Quantum Max Cut on a triangle-free graph with 10 vertices and 14 edges

On 10 qubits, hᵢⱼ = (1 − SWAPᵢⱼ)/2 projects on a singlet. Bound the top eigenvalue λ of Σ hᵢⱼ over the 14 edges 1–2, 1–7, 2–3, 3–4, 3–10, 4–5, 4–8, 5–6, 5–9, 6–7, 6–10, 7–8, 8–9, 9–10.

Bounds are rounded outwards (lower ones down, upper ones up). Percentages come from the printed bounds, and the share of λ that the matching achieves is rounded down.

Any state's score bounds λ from below. A maximum cut, {1,3,5,8,10} | {2,4,6,7,9}, misses 3–10, 6–7, and scores 12/2 as a product state. Singlets on the matching 1–2, 3–10, 4–8, 5–9, 6–7 leave 1/4 on the other edges, and score 5 + 9/4 = 7.25.

From above, a star of d edges has Σh ≤ (d+1)/2, so the positive parts of 2⟨h⟩ − 1 form a fractional matching. Its dual, yᵢ + yⱼ ≥ 1 with y = 1/2 on every vertex, gives λ ≤ (14 + 5)/2 = 9.5.

Squares of Hermitian operators are nonnegative, and expand by h² = h and {hᵢⱼ, hᵢₖ} = (hᵢⱼ + hᵢₖ − hⱼₖ)/2. Images are under the 4 symmetries generated by (1 2)(3 7)(4 6)(8 10) and (1 2)(3 7)(4 8)(5 9)(6 10).
  (3 − 2(h₁,₂ + h₁,₇))² = 9 − 6(h₁,₂ + h₁,₇) − 2h₂,₇, weight 1, 2 images
  (2 − (h₃,₄ + h₄,₅ + h₄,₈))² = 4 − 2(h₃,₄ + h₄,₅ + h₄,₈) − 0.5(h₃,₅ + h₃,₈ + h₅,₈), weight 3, 4 images
  (2 − (h₄,₅ + h₅,₆ + h₅,₉))² = 4 − 2(h₄,₅ + h₅,₆ + h₅,₉) − 0.5(h₄,₆ + h₄,₉ + h₆,₉), weight 3, 2 images
  (2 − (h₁,₇ + h₆,₇ + h₇,₈))² = 4 − 2(h₁,₇ + h₆,₇ + h₇,₈) − 0.5(h₁,₆ + h₁,₈ + h₆,₈), weight 3, 2 images
The weighted sum is ≥ 0, with constant 2×9 + 4×3×4 + 2×3×4 + 2×3×4 = 114. Dropping non-edges, each coefficient of −h should reach 12:
  1–2: 2×6 = 12
  1–7, 2–3: 6 + 3×2 = 12
  3–4, 3–10, 6–7, 7–8: 2×3×2 = 12
  4–5, 5–6, 8–9, 9–10: 2×3×2 = 12
  4–8, 6–10: 2×3×2 = 12
  5–9: 2×3×2 = 12
So λ ≤ 114/12 = 9.5.

Diagonalization certifies 8.67670 ≤ λ ≤ 8.67671. Measured from the lower end, the stars are 9.5% off and these squares 9.5%. At level k of a hierarchy, a semidefinite program finds the best sum of squares of degree-k polynomials in Paulis or swaps:
  Pauli level 1 (16 moments): λ ≤ 12.2427, 41% off
  swap level 1 (194 moments): λ ≤ 8.8600, 2.1% off
  Pauli level 2 (194 moments, 0.1 s): λ ≤ 8.7169, 0.46% off
  swap level 1 plus products of two edges (607 moments, 0.7 s): λ ≤ 8.67671, <0.001% off

Uncertified ⟨h⟩ at swap level 1 (in brackets, the top eigenstate), for one edge of each symmetry class: 0.70 (0.69) on 1–2, 0.72 (0.75) on 1–7, 0.56 (0.50) on 3–4, 0.57 (0.54) on 4–5, 0.73 (0.78) on 4–8, 0.72 (0.77) on 5–9. The relaxation puts 7.532 on the 21 pairs within {3,4,5,6,8,9,10}, where a total spin ≥ 1/2 allows (7 − 1)(7 + 3)/8 = 7.5. That constraint with its symmetry images gives 8.8507, closing 5% of the gap.

Total spin 5 scores 0. For each lower total spin S, the top eigenvalue, and its bound from swap level 1 with ⟨hS²⟩ = S(S+1)⟨h⟩ imposed:
  S = 4, irrep [9,1], dimension 10 − 1 = 9: x/2 ≈ 2.707, where x² − 8x + 14 = 0; bound 2.766
  S = 3, irrep [8,2], dimension 45 − 10 = 35: 4.926; bound 5.271
  S = 2, irrep [7,3], dimension 120 − 45 = 75: 6.726; bound 7.147
  S = 1, irrep [6,4], dimension 210 − 120 = 90: 8.005; bound 8.350
  S = 0, irrep [5,5], dimension 252 − 210 = 42: 8.677; bound 8.830
Only S = 0 has a bound reaching λ.

By the printed squares alone, the matching achieves 7.25/9.5 ≥ 76.3% of λ.